Bounding an observable with 2-RDM conditions: 8 electrons in 7 orbitals of silylamine with its N–Si bond stretched to 2.95 Å

Silylamine (H₅NSi, SMILES N[SiH3]), with its N–Si bond stretched from 1.72 to 2.95 Å. Bond lengths in Å: N–H3, N–H4 1.01. We keep 8 electrons in 7 atom-centred combinations of RHF/6-31G orbitals, and freeze the other 18. They are 1 = sp(N→H3), 2 = s(H3), 3 = sp(N→H4), 4 = s(H4), 5 = sp(N), 6 = sp(N→Si), 7 = p(Si→N).

H = Σ h_pq E_pq + ½ Σ (pq|rs)(E_pq E_rs − δ_qr E_ps), where E_pq = a_p†a_q + b_p†b_q, and a and b annihilate up and down electrons. Our bounds are for this finite model, defined by these rounded integrals, with h_pq = h_qp, (pq|rs) = (qp|rs) = (rs|pq) and all others zero. Repulsion integrals under 12 were replaced by their mean field. All energies are in millihartree.
h11 = −4488, h22 = −2931, h33 = −4488, h44 = −2931, h55 = −4025, h66 = −4007, h77 = −1736, h12 = −389, h13 = −99, h14 = −146, h15 = −104, h16 = −90, h17 = 10, h23 = −146, h24 = −72, h25 = −117, h26 = −104, h27 = −30, h34 = −389, h35 = −104, h36 = −90, h37 = 10, h45 = −117, h46 = −104, h47 = −30, h56 = −126, h57 = −30, h67 = −82
(11|11) = 932, (11|22) = 521, (11|33) = 749, (11|44) = 400, (11|55) = 645, (11|66) = 650, (11|77) = 209, (22|22) = 799, (22|33) = 400, (22|44) = 278, (22|55) = 372, (22|66) = 374, (22|77) = 168, (33|33) = 932, (33|44) = 521, (33|55) = 645, (33|66) = 650, (33|77) = 209, (44|44) = 799, (44|55) = 372, (44|66) = 374, (44|77) = 168, (55|55) = 728, (55|66) = 569, (55|77) = 216, (66|66) = 707, (66|77) = 249, (77|77) = 389
(12|12) = 16, (13|13) = 74, (15|15) = 58, (16|16) = 60, (34|34) = 16, (35|35) = 58, (36|36) = 60, (56|56) = 50
(11|13) = 27, (11|14) = 28, (11|15) = 36, (11|16) = 32, (11|23) = 12, (11|34) = −25, (11|35) = −21, (11|36) = −18, (11|45) = 18, (11|46) = 17, (22|12) = 33, (22|13) = 22, (22|14) = 16, (22|15) = 23, (22|16) = 20, (22|23) = −14, (22|24) = −12, (22|25) = −31, (22|26) = −25, (22|35) = −20, (22|36) = −16, (22|56) = −16, (33|12) = −25, (33|13) = 27, (33|14) = 12, (33|15) = −21, (33|16) = −18, (33|23) = 28, (33|25) = 18, (33|26) = 17, (33|35) = 36, (33|36) = 32, (44|13) = 22, (44|14) = −14, (44|15) = −20, (44|16) = −16, (44|23) = 16, (44|24) = −12, (44|34) = 33, (44|35) = 23, (44|36) = 20, (44|45) = −31, (44|46) = −25, (44|56) = −16, (55|12) = −18, (55|13) = −33, (55|14) = 19, (55|15) = 30, (55|16) = −18, (55|23) = 19, (55|25) = 25, (55|26) = 13, (55|34) = −18, (55|35) = 30, (55|36) = −18, (55|45) = 25, (55|46) = 13, (55|56) = 29, (66|12) = −16, (66|13) = −22, (66|14) = 18, (66|15) = −12, (66|16) = 36, (66|23) = 18, (66|25) = 13, (66|26) = 21, (66|34) = −16, (66|35) = −12, (66|36) = 36, (66|45) = 13, (66|46) = 21, (66|56) = 36, (77|56) = 17
(13|56) = −34, (15|36) = −33, (16|35) = −33

We want two-sided bounds on A = d4, the probability that s(H4) is doubly occupied, in the lowest singlet. Which conditions matter for it? The variational 2-RDM (two-electron reduced density matrix) lower bound, or bootstrap, is a semidefinite program. Its unknowns are the one- and two-body moments (expectation values), and it minimizes ⟨H⟩ under conditions that the true state meets. The moments that it finds, the minimizer, need not be those of any state. They can be taken real, and averaged over spin rotations. We start with the sum rules ⟨N⟩ = 8, ⟨E_pq N⟩ = 8⟨E_pq⟩ and ⟨S²⟩ = 0, and with ⟨O†O⟩ ≥ 0 for every O that removes two electrons (the P condition), adds two (Q) or moves one (G). To bound A, we minimize ⟨A⟩ or ⟨−A⟩ instead, with the ceiling ⟨H⟩ ≤ −18281.93, which is just above the energy of the trial state. At each step we try further conditions, going on to larger ones, up to a limit, if none gains much. We shortlist them by their results, and from that list keep the cheapest that narrows the range at least nine tenths as much as the best. Tables also give the gain in the energy bound.

For orbital 1, say, α1 = a1†a1, β1 = b1†b1, α1′ = 1 − α1, n1 = E11, m1 = 2 − n1, q1 = n1 − 1, S1 is its spin, and s1 and d1 project on single and double occupation. A configuration lists the number of electrons in each orbital. We compare with a trial state, here the lowest singlet eigenvector, at −18281.936. Its main configurations, with their weights rounded down, are 1111211 22.5%, 1120211 14.1%, 2011211 14.1%, 2020211 7.5%, 1111220 6.3%, 0211211 4.0%. Numbers are computed in floating point unless they are called proved. Proved bounds are rounded outwards. Unproved energies and gains can be off by 1 in their last digit, as we round them so that they add up. Working uses the printed numbers, an expectation value given without working uses the unrounded moments, and a 0 may be a small number rounded.

The trial state has ⟨A⟩ = 0.1111. Adding λA to H, made Hermitian, would change its energy by λ⟨A⟩ − ½χλ² to second order, with χ = 0.148 per hartree. So actual states with a small extra energy g can shift ⟨A⟩ by about √(2χg). P, Q and G bound the energy by −18291.454, which is g = 9.524 below the ceiling, and that suggests a range of ±0.0531. Diagonalizing H + λA for all λ shows that actual singlet states within that g shift it by −0.0472 and +0.0587 at most.

Step 1. The range is 0.0612 to 0.1653, a width of 0.1041. We always look at the end that is further from the trial state's value. Here that is the upper end, the minimizer of ⟨−A⟩. We show a few of the moments, rounded, in units of 10⁻⁴. We mostly pick ones that differ a lot from the trial state's, or that A or a test below depends on.
moment | meaning | trial state | minimizer
d4 | s(H4) doubly occupied | 1111 | 1653
q3 | excess electrons in sp(N→H4) | 2103 | 1092
q4 | excess electrons in s(H4) | −2192 | −1125
q2q7 | excess electrons in s(H3) times excess electrons in p(Si→N) | 105 | 196
S1·S7 | spin correlation of sp(N→H3) and p(Si→N) | −241 | −310
E43 | an electron from sp(N→H4) to s(H4) | 9480 | 9723
E15E36 | electrons from sp(N) to sp(N→H3) and from sp(N→Si) to sp(N→H4) | 39 | 215
Against the trial state, the minimizer changes the terms of H that move no electrons by +16.57. Among the others, it saves most on moving an electron from sp(N→H4) to s(H4) (−19.55).

In the first two steps we search separately for broken equations ⟨[H, E_pq]⟩ = 0, and may reserve a numbered test for one of them, even if other kinds of test promise more. To find the other numbered tests, we scan thousands of simple inequalities at the minimizer, and pick a few that it breaks, favouring short ones with a large estimated gain.

(1) An eigenstate's energy doesn't change to first order when s(H4) is rotated into sp(N→H4), so ⟨[H, E34]⟩ = 0. We write out the commutator's largest terms, with the moments as plain numbers, and add the others last.
⟨[H, E34]⟩ = ⟨−379 E43m3 − 246 E43n4 + 98 E43 + 349 E43q1 + 276 E43q6 − 449.5 q4 + 449.5 q3 + …⟩ = −379(0.4252) − 246(0.4214) + 98(0.9723) + 349(0.2177) + 276(0.2072) − 449.5(−0.1125) + 449.5(0.1092) + (−189.51) ≈ −126.22, which is impossible.

Erdahl's T2 condition is ⟨O†O + OO†⟩ ≥ 0 for any sum O of products of a creator followed by two annihilators. The three-body terms cancel.
(2) This tests the amplitude for moving an electron from s(H3) to p(Si→N) with the T2 operators u = b7†a1a2, v = b5†a1a3 and w = b7†a1a7, writing (u,v) for ⟨u†v + vu†⟩.
(u,u) = ⟨α1α2β7′ + α1′α2′β7⟩ = ⟨¼ + ¼ q1q2 − ¼ q1q7 − ¼ q2q7 + ⅓ S1·S2 + ⅓ S1·S7 + ⅓ S2·S7⟩ = 2500 + ¼(−4276) − ¼(−196) − ¼(196) + ⅓(−4179) + ⅓(−310) + ⅓(208) = 4
(v,v) = ⟨α1α3β5′ + α1′α3′β5⟩ = ⟨¼ − ¼ q1 − ¼ q3 + ¼ q1q3 + ¼ q1m5 + ¼ q3m5 + ⅓ S1·S3 + ⅓ S1·S5 + ⅓ S3·S5⟩ = 2500 − ¼(2194) − ¼(1092) + ¼(−64) + ¼(41) + ¼(41) + ⅓(84) + ⅓(6) + ⅓(8) ≈ 1716
(w,w) = ⟨α1α7β7′ + α1′α7′β7⟩ = ⟨½ s7 + ⅔ S1·S7⟩ = ½(7519) + ⅔(−310) ≈ 3553
(u,v) = ⟨−a3†b7†b5a2⟩ = ⟨−⅓ E32E75 − ⅙ E72E35⟩ = −⅓(−156) − ⅙(−148) ≈ 77
(u,w) = ⟨a7†a2α1 − a7†a2β7⟩ = ⟨⅙ E72 − ½ E72n7 + ⅙ E72q1 − ⅙ E12E71⟩ = ⅙(−394) − ½(−154) + ⅙(328) − ⅙(−702) = 183
(v,w) = ⟨−a3†b7†b5a7⟩ = ⟨−⅙ E35 − ⅙ E35q7 − ⅓ E75E37⟩ = −⅙(−8) − ⅙(−103) − ⅓(193) ≈ −46
For O = 20u − v − w, (O,O) = 400(4) + 1716 + 3553 − 40(77) − 40(183) + 2(−46) = −3623, which is impossible. The trial state gives 4743.

T1 is like T2, but for products of three annihilators. T2′ extends T2 by letting each of its two squares add its own single annihilators, on any of the same orbitals, to O. Braces limit O to some orbitals. Three sets in braces give the orbitals for each of O's three factors. The Brillouin conditions are ⟨[H, E_pq]⟩ = 0, which holds in any eigenstate.
A condition's cost is its number of Lagrange multipliers: one for an equation or inequality, and r(r + 1)/2 for each spin block with r rows, which makes 3724 for P, Q and G.
To search for good orbitals for a type of condition, we estimate the gains of many choices for the end that we look at, solve with up to three of the most promising, and list the best for that end. Other candidates may just take the orbitals of a numbered test. In all we solve with 15 conditions, and list 8.
condition | cost | energy gain | least ⟨A⟩ | greatest ⟨A⟩ | width
(2) alone | 1 | 0.048 | 0.0612 | 0.1651 | 0.1039
(1) alone | 1 | 0.000 | 0.0778 | 0.1422 | 0.0644
Brillouin conditions | 21 | 0.000 | 0.0810 | 0.1391 | 0.0581
T2 on {1,2} | 39 | 0.000 | 0.0612 | 0.1653 | 0.1041
T2 on {1,2,6,7}†{7}{6,7} | 88 | 0.087 | 0.0613 | 0.1649 | 0.1036
T2 on {5,7}†{1}{2,3,7} | 99 | 0.061 | 0.0613 | 0.1650 | 0.1037
T2′ on {1,6,7}†{2}{1,2,6} | 297 | 0.112 | 0.0615 | 0.1648 | 0.1033
T1 on {1,2}{1,2,7}{1,5,6,7} | 328 | 0.357 | 0.0621 | 0.1637 | 0.1016
The Brillouin conditions close 0% of the energy gap, but 44% of the range. We keep the Brillouin conditions.

Step 2. We look at the lower end, the minimizer of ⟨A⟩.
moment | meaning | trial state | minimizer
d4 | s(H4) doubly occupied | 1111 | 810
s4 | s(H4) singly occupied | 5586 | 6271
s7 | p(Si→N) singly occupied | 7674 | 7914
S3·S4 | spin correlation of sp(N→H4) and s(H4) | −4122 | −4628
E15E36 | electrons from sp(N) to sp(N→H3) and from sp(N→Si) to sp(N→H4) | 39 | 224

(3) X = q6 + q7, the electrons in sp(N→Si) and p(Si→N) less 2, takes integer values, so X² ≥ X.
⟨X⟩ = ⟨q6 + q7⟩ = 1765 + (−1257) = 508
⟨X²⟩ = ⟨2 − s6 − s7 + 2 q6q7⟩ = 20000 − 7504 − 7914 + 2(−2054) = 474
⟨½X(X − 1)⟩ = ½(474) − ½(508) = −17, which is impossible. The trial state gives 22.5.

(4) This tests the amplitude for moving an electron from sp(N→Si) to p(Si→N) with the T2 operators u = b7†a3a4, v = b3†a3a4 and w = b6†a3a4.
(u,u) = ⟨α3α4β7′ + α3′α4′β7⟩ = ⟨¼ + ¼ q3q4 − ¼ q3q7 − ¼ q4q7 + ⅓ S3·S4 + ⅓ S3·S7 + ⅓ S4·S7⟩ = 3
(v,v) = ⟨α3β3′α4 + α3′β3α4′⟩ = ⟨½ s3 + ⅔ S3·S4⟩ = 43
(w,w) = ⟨α3α4β6′ + α3′α4′β6⟩ = ⟨¼ + ¼ q3q4 − ¼ q3q6 − ¼ q4q6 + ⅓ S3·S4 + ⅓ S3·S6 + ⅓ S4·S6⟩ = 64
(u,v) = ⟨b7†b3 − b7†b3α3 − b7†b3α4⟩ = ⟨−⅓ E73 + ½ E73m3 − ⅓ E73q4 − ⅙ E43E74⟩ = 21
(u,w) = ⟨b7†b6 − b7†b6α3 − b7†b6α4⟩ = ⟨−⅙ E76 − ⅓ E76q3 − ⅓ E76q4 − ⅙ E36E73 − ⅙ E46E74⟩ = 40
(v,w) = ⟨b6†b3 − b6†b3α3 − b6†b3α4⟩ = ⟨−⅓ E63 + ½ E63m3 − ⅓ E63q4 − ⅙ E43E64⟩ = −27
For O = 2u − v − w, (O,O) = 4(3) + 43 + 64 − 4(21) − 4(40) + 2(−27) = −179, which is impossible. The trial state gives 88.

Doublet or quartet limits O to that spin. We can ask that a few orbitals have a positive reduced density matrix, with only the electron numbers and spins that the other orbitals can complete. Its higher moments are new unknowns, shared with any other condition on those orbitals.
We solve with 29 conditions, and list 10. From a long list like this one we also drop some at random, but never the best of all for that end.
condition | cost | energy gain | least ⟨A⟩ | greatest ⟨A⟩ | width
(4) alone | 1 | 0.019 | 0.0812 | 0.1391 | 0.0579
(4) with any coefficients | 6 | 0.024 | 0.0812 | 0.1391 | 0.0579
density matrix of {6,7} | 15 | 0.004 | 0.0811 | 0.1391 | 0.0580
(3) for every choice of orbitals | 21 | 0.004 | 0.0811 | 0.1391 | 0.0580
quartet T2 on {3,4,6,7} | 300 | 0.394 | 0.0822 | 0.1391 | 0.0569
T1 on {1,2,3,4,5} | 875 | 1.473 | 0.0843 | 0.1373 | 0.0530
quartet T2 on {3,4,5,6,7} | 1275 | 1.152 | 0.0833 | 0.1379 | 0.0546
density matrices of {1,2,3,4} and {3,4,6,7} | 1804 | 3.086 | 0.0874 | 0.1355 | 0.0481
quartet T2 on {1,2,3,4,7}†{1,3,4,7}{2,3,4,6,7} | 2485 | 1.936 | 0.0851 | 0.1361 | 0.0510
T1 on {1,2,3,4,5,6} | 2695 | 4.251 | 0.0896 | 0.1326 | 0.0430
We keep T1 on {1,2,3,4,5,6}.

Step 3. We look at the lower end, the minimizer of ⟨A⟩.
moment | meaning | trial state | minimizer
d4 | s(H4) doubly occupied | 1111 | 896
s4 | s(H4) singly occupied | 5586 | 6079
S3·S4 | spin correlation of sp(N→H4) and s(H4) | −4122 | −4468
E13E65 | electrons from sp(N→H4) to sp(N→H3) and from sp(N) to sp(N→Si) | 67 | 168
E15E36 | electrons from sp(N) to sp(N→H3) and from sp(N→Si) to sp(N→H4) | 39 | 118

The stability condition is ⟨[O†, [H, O]]⟩ ≥ 0 for every combination O of the E_pq, which keeps N and S and so can't lower the energy.
We solve with 34 conditions, and list 10.
condition | cost | energy gain | least ⟨A⟩ | greatest ⟨A⟩ | width
quartet T1 on {1,2,3,4,6,7} | 210 | 0.054 | 0.0897 | 0.1325 | 0.0428
quartet T1 | 630 | 0.102 | 0.0899 | 0.1323 | 0.0424
doublet T1 on {1,7}{2,4,7}{1,2,5,6,7} | 741 | 0.284 | 0.0902 | 0.1318 | 0.0416
T1 on {1,2,5,6,7} | 875 | 0.294 | 0.0902 | 0.1317 | 0.0415
stability condition | 1225 | 0.000 | 0.0896 | 0.1326 | 0.0430
density matrices of {1,2,6,7} and {3,4,6,7} | 1804 | 0.721 | 0.0913 | 0.1312 | 0.0399
quartet T2 on {1,2,3,5,6,7}†{1,4,6,7}{3,4,6,7} | 1830 | 0.425 | 0.0905 | 0.1317 | 0.0412
T1 on {1,2,3,4,6,7} | 2695 | 0.763 | 0.0913 | 0.1310 | 0.0397
all of T1 | 6958 | 2.478 | 0.0953 | 0.1266 | 0.0313
quartet T2 on {2,3,4,5,6,7}†{1,3,4,5,6,7}{2,3,4,5,6,7} | 8001 | 2.038 | 0.0940 | 0.1274 | 0.0334
We keep all of T1.

Step 4. We look at the lower end, the minimizer of ⟨A⟩.
moment | meaning | trial state | minimizer
d4 | s(H4) doubly occupied | 1111 | 953
s4 | s(H4) singly occupied | 5586 | 5947
S3·S4 | spin correlation of sp(N→H4) and s(H4) | −4122 | −4379
E43² | a pair from sp(N→H4) to s(H4) | 3720 | 3345
E13E65 | electrons from sp(N→H4) to sp(N→H3) and from sp(N) to sp(N→Si) | 67 | 127

We solve with 23 conditions, and list 10.
condition | cost | energy gain | least ⟨A⟩ | greatest ⟨A⟩ | width
quartet T1 on {1,2,3,4,5,6} | 210 | 0.000 | 0.0953 | 0.1266 | 0.0313
quartet T2 on {1,2,3,4} | 300 | 0.000 | 0.0953 | 0.1266 | 0.0313
T2′ on {1,2,3} | 606 | 0.000 | 0.0953 | 0.1266 | 0.0313
quartet T1 | 630 | 0.000 | 0.0953 | 0.1266 | 0.0313
density matrix of {1,2,3,4} | 902 | 0.221 | 0.0959 | 0.1262 | 0.0303
T2′ on {1,2,3,4}†{2,3,4}{1,2,3,4} | 2646 | 0.012 | 0.0953 | 0.1266 | 0.0313
T1 on {1,2,3,4,5,7} | 2695 | 0.000 | 0.0953 | 0.1266 | 0.0313
quartet T2 on {1,2,3,4,5,6,7}†{1,4,5,6,7}{2,4,5,6,7} | 5565 | 0.164 | 0.0957 | 0.1262 | 0.0305
T2′ on {1,2,3,5,6} | 10455 | 0.488 | 0.0966 | 0.1253 | 0.0287
quartet T2 | 10878 | 0.539 | 0.0968 | 0.1247 | 0.0279
We keep quartet T2.

In one more step we solve with 19 conditions, but the one that we would keep narrows the range by only 4%. We stop without it.

For comparison, we add whole conditions to P, Q and G in place of ours.
condition | cost | energy gap | width | width with the Brillouin conditions too
all of T1 | 6958 | 2.789 | 0.0573 | 0.0314
all of T2′ | 74781 | 0.221 | 0.0164 | 0.0089

For the conditions that we kept, the Lagrange multipliers write A and −A as constants plus terms with nonnegative expectation values (sum-of-squares certificates, too long to print). Rounding them and the trial state, checking in exact arithmetic and rounding the result outwards proves 0.0968 ≤ ⟨A⟩ ≤ 0.1248.